A two-electron InAs quantum dot in a magnetic field

Two electrons move in a continuous plane with ħω₀ = 3 meV of parabolic confinement and a perpendicular field of 0.9 T. InAs is modelled by one band with m* = 0.023, dielectric constant 15.2 and |g*| = 15, taking 1 hartree = 27211.4 meV and μ_B = 0.057884 meV/T as exact. Is the ground state a singlet or a triplet?

Bounds on ε, on energies and on the fields at which levels change order are rounded outwards (lower ones down, upper ones up). Percentages come from the printed bounds.

In meV, ½ħω_c = 0.057884 × 0.9/0.023 = 2.265026, ħω = √(3² + 2.265026²) = 3.759035, and the effective hartree is 27211.4 × 0.023/15.2² = 2.708891. So the relative motion is p² + r²/4 + λ/r with λ = √(2.708891/3.759035) = 0.8489020. If λ/r raises its lowest level of angular momentum m by ε, the energy is 3.759035(2 + m + ε) − 2.265026m, less 15 × 0.057884 × 0.9 = 0.781434 for the triplets of odd m. Only m ≥ 0 can win.

In the free state, Bazley gives ε ≥ min(λ/⟨r⟩, 2), and first order ε ≤ λ⟨r⟩/(2m + 1). The tangent 1/r ≥ 3/2a − r²/2a³ leaves an oscillator.
m | ⟨r⟩ | Bazley | a | tangent | first order
0 | √(π/2) | 0.677 | 1.6 | 0.79585 + 1(√0.58550 − 1), so 0.561 | 1.064
1 | (3/2)√(π/2) | 0.451 | 2.1 | 0.6064 + 2(√0.8167 − 1), so 0.413 | 0.532
2 | (15/8)√(π/2) | 0.361 | 2.5 | 0.5093 + 3(√0.8913 − 1), so 0.341 | 0.399

Now let f be that state times n powers of r. Rayleigh–Ritz gives upper bounds, and the inner projection λ/r ≥ λ|g⟩⟨g|r|g⟩⁻¹⟨g|, on the functions g = (free Hamiltonian − energy)f, gives lower ones.
m | at λ = 0 | simple bounds | n = 8
0 | 7.518 | [10.062, 11.518] | [10.80077, 10.80078]
1 | 8.231 | [9.925, 10.231] | [10.14763, 10.14764]
2 | 10.506 | [11.863, 12.006] | [11.97669, 11.97670]
The tangent at a = 2.9 puts m = 3 above 12.336 even with the Zeeman term, and rises by about 1.4 for each further m. So the ground state is the m = 1 triplet, with the m = 0 singlet 0.65313 to 0.65315 meV higher. Of the listed m, the simple bounds would leave m = 0 and 1 open.

The first five m have these energies at other fields, where a higher m may lie lower.
B (T) | ħω | λ | m = 0 | m = 1 | m = 2 | m = 3 | m = 4
0 | √(9 + 0²) = 3.000 | 0.9502 | [8.876, 8.877] | [10.704, 10.705] | [13.310, 13.311] | [16.101, 16.102] | [18.968, 18.969]
0.225 | √(9 + 0.5663²) = 3.053 | 0.9420 | [9.012, 9.013] | [10.117, 10.118] | [12.401, 12.402] | [14.482, 14.483] | [17.029, 17.030]
0.45 | √(9 + 1.133²) = 3.207 | 0.9191 | [9.404, 9.405] | [9.861, 9.862] | [11.917, 11.918] | [13.384, 13.385] | [15.711, 15.712]
1.35 | √(9 + 3.39754²) = 4.53247 | 0.7731 | [12.723, 12.724] | [11.140, 11.141] | [12.952, 12.953] | [12.655, 12.656] | [14.796, 14.797]
1.8 | √(9 + 4.530²) = 5.433 | 0.7061 | [14.927, 14.928] | [12.527, 12.528] | [14.447, 14.448] | [13.501, 13.502] | [15.785, 15.786]
2.7 | √(9 + 6.795²) = 7.428 | 0.6039 | [19.706, 19.707] | [15.870, 15.871] | [18.200, 18.201] | [16.151, 16.152] | [18.915, 18.916]

These selected pairs of levels provably change order:
m | n | between (T) | width/upper end | time
0 and 1 | 2 | 0.6227 and 0.6251 | 0.38% | 0.29 s
0 and 1 | 3 | 0.62428 and 0.62439 | 0.018% | 0.30 s
0 and 1 | 4 | 0.62435 and 0.62437 | 0.0032% | 0.28 s
1 and 3 | 8 | 3.23693 and 3.23694 | 0.00031% | 0.32 s